Supersymmetric fermions on a wheel with five spokes

Spinless fermions may not occupy both ends of a bond, and the bonds are 1–2, 1–5, 1–6, 2–3, 2–6, 3–4, 3–6, 4–5, 4–6, 5–6. Pᵢ projects on the states with all neighbours of i empty, and H = Σᵢ λᵢ²Pᵢ + Σ λᵢλⱼ(Pᵢc†ᵢcⱼPⱼ + h.c.), the second sum over bonds. Find the lowest eigenvalue E₀, and the particle numbers N at which it occurs, for
  (a) λ = (1, 1, 1, 1, 1, 1)
  (b) λ = (2, 3, 1, 1, 3, 3)
  (c) λ = (1, 3, 1, 1, 3, 3)
  (d) λ = (2, 2, 2, 2, 2, 1)

(a) Q = Σ λᵢcᵢPᵢ has Q² = 0 and QQ† + Q†Q = H. So H ≥ 0, and Q pairs every state of positive energy with one of the other parity. Counting configurations by N gives Witten's index 1 − 6 + 5 = 0, which decides nothing. With kets listing the occupied sites, created in ascending order, Q|i⟩ = λᵢ|∅⟩ and
  Q|13⟩ = −|1⟩ + |3⟩; Q|14⟩ = −|1⟩ + |4⟩; Q|24⟩ = −|2⟩ + |4⟩; Q|25⟩ = −|2⟩ + |5⟩; Q|35⟩ = −|3⟩ + |5⟩
On N = 1 to 2, Q has the ranks 1, 4, whatever the λ, as rescaling each ket by the product of its λᵢ shows. A sector has as many zero-energy states as configurations, minus the ranks of Q into it and out of it. At N = 1 the number of zero-energy states is 6 − 1 − 4 = 1, namely −|1⟩ − |2⟩ − |3⟩ − |4⟩ − |5⟩ + 5|6⟩. On that state Q gives the coefficients −1 − 1 − 1 − 1 − 1 + 5 on |∅⟩, and Q† gives 1 − 1 on |13⟩, 1 − 1 on |14⟩, 1 − 1 on |24⟩, 1 − 1 on |25⟩, 1 − 1 on |35⟩. All these sums vanish. At N = 2 the number of zero-energy states is 5 − 4 = 1, namely |13⟩ − |14⟩ + |24⟩ − |25⟩ + |35⟩. On that state Q gives the coefficients −1 + 1 on |1⟩, −1 + 1 on |2⟩, 1 − 1 on |3⟩, −1 + 1 on |4⟩, −1 + 1 on |5⟩, and Q† finds no free site. All these sums vanish. So E₀ = 0, and it occurs only at N = 1 and 2.

(b) Now
  Q|13⟩ = −|1⟩ + 2|3⟩; Q|14⟩ = −|1⟩ + 2|4⟩; Q|24⟩ = −|2⟩ + 3|4⟩; Q|25⟩ = −3|2⟩ + 3|5⟩; Q|35⟩ = −3|3⟩ + |5⟩
On N = 1 to 2, Q has the ranks 1, 4. At N = 1 the number of zero-energy states is 6 − 1 − 4 = 1, namely −2|1⟩ − 3|2⟩ − |3⟩ − |4⟩ − 3|5⟩ + 8|6⟩. On that state Q gives the coefficients −4 − 9 − 1 − 1 − 9 + 24 on |∅⟩, and Q† gives 2 − 2 on |13⟩, 2 − 2 on |14⟩, 3 − 3 on |24⟩, 9 − 9 on |25⟩, 3 − 3 on |35⟩. All these sums vanish. At N = 2 the number of zero-energy states is 5 − 4 = 1, namely 9|13⟩ − 9|14⟩ + 6|24⟩ − 2|25⟩ + 6|35⟩. On that state Q gives the coefficients −9 + 9 on |1⟩, −6 + 6 on |2⟩, 18 − 18 on |3⟩, −18 + 18 on |4⟩, −6 + 6 on |5⟩, and Q† finds no free site. All these sums vanish. So E₀ = 0, and it occurs only at N = 1 and 2.

(c) Now
  Q|13⟩ = −|1⟩ + |3⟩; Q|14⟩ = −|1⟩ + |4⟩; Q|24⟩ = −|2⟩ + 3|4⟩; Q|25⟩ = −3|2⟩ + 3|5⟩; Q|35⟩ = −3|3⟩ + |5⟩
On N = 1 to 2, Q has the ranks 1, 4. At N = 1 the number of zero-energy states is 6 − 1 − 4 = 1, namely −|1⟩ − 3|2⟩ − |3⟩ − |4⟩ − 3|5⟩ + 7|6⟩. On that state Q gives the coefficients −1 − 9 − 1 − 1 − 9 + 21 on |∅⟩, and Q† gives 1 − 1 on |13⟩, 1 − 1 on |14⟩, 3 − 3 on |24⟩, 9 − 9 on |25⟩, 3 − 3 on |35⟩. All these sums vanish. At N = 2 the number of zero-energy states is 5 − 4 = 1, namely 9|13⟩ − 9|14⟩ + 3|24⟩ − |25⟩ + 3|35⟩. On that state Q gives the coefficients −9 + 9 on |1⟩, −3 + 3 on |2⟩, 9 − 9 on |3⟩, −9 + 9 on |4⟩, −3 + 3 on |5⟩, and Q† finds no free site. All these sums vanish. So E₀ = 0, and it occurs only at N = 1 and 2.

(d) Now
  Q|13⟩ = −2|1⟩ + 2|3⟩; Q|14⟩ = −2|1⟩ + 2|4⟩; Q|24⟩ = −2|2⟩ + 2|4⟩; Q|25⟩ = −2|2⟩ + 2|5⟩; Q|35⟩ = −2|3⟩ + 2|5⟩
On N = 1 to 2, Q has the ranks 1, 4. At N = 1 the number of zero-energy states is 6 − 1 − 4 = 1, namely −|1⟩ − |2⟩ − |3⟩ − |4⟩ − |5⟩ + 10|6⟩. On that state Q gives the coefficients −2 − 2 − 2 − 2 − 2 + 10 on |∅⟩, and Q† gives 2 − 2 on |13⟩, 2 − 2 on |14⟩, 2 − 2 on |24⟩, 2 − 2 on |25⟩, 2 − 2 on |35⟩. All these sums vanish. At N = 2 the number of zero-energy states is 5 − 4 = 1, namely |13⟩ − |14⟩ + |24⟩ − |25⟩ + |35⟩. On that state Q gives the coefficients −2 + 2 on |1⟩, −2 + 2 on |2⟩, 2 − 2 on |3⟩, −2 + 2 on |4⟩, −2 + 2 on |5⟩, and Q† finds no free site. All these sums vanish. So E₀ = 0, and it occurs only at N = 1 and 2.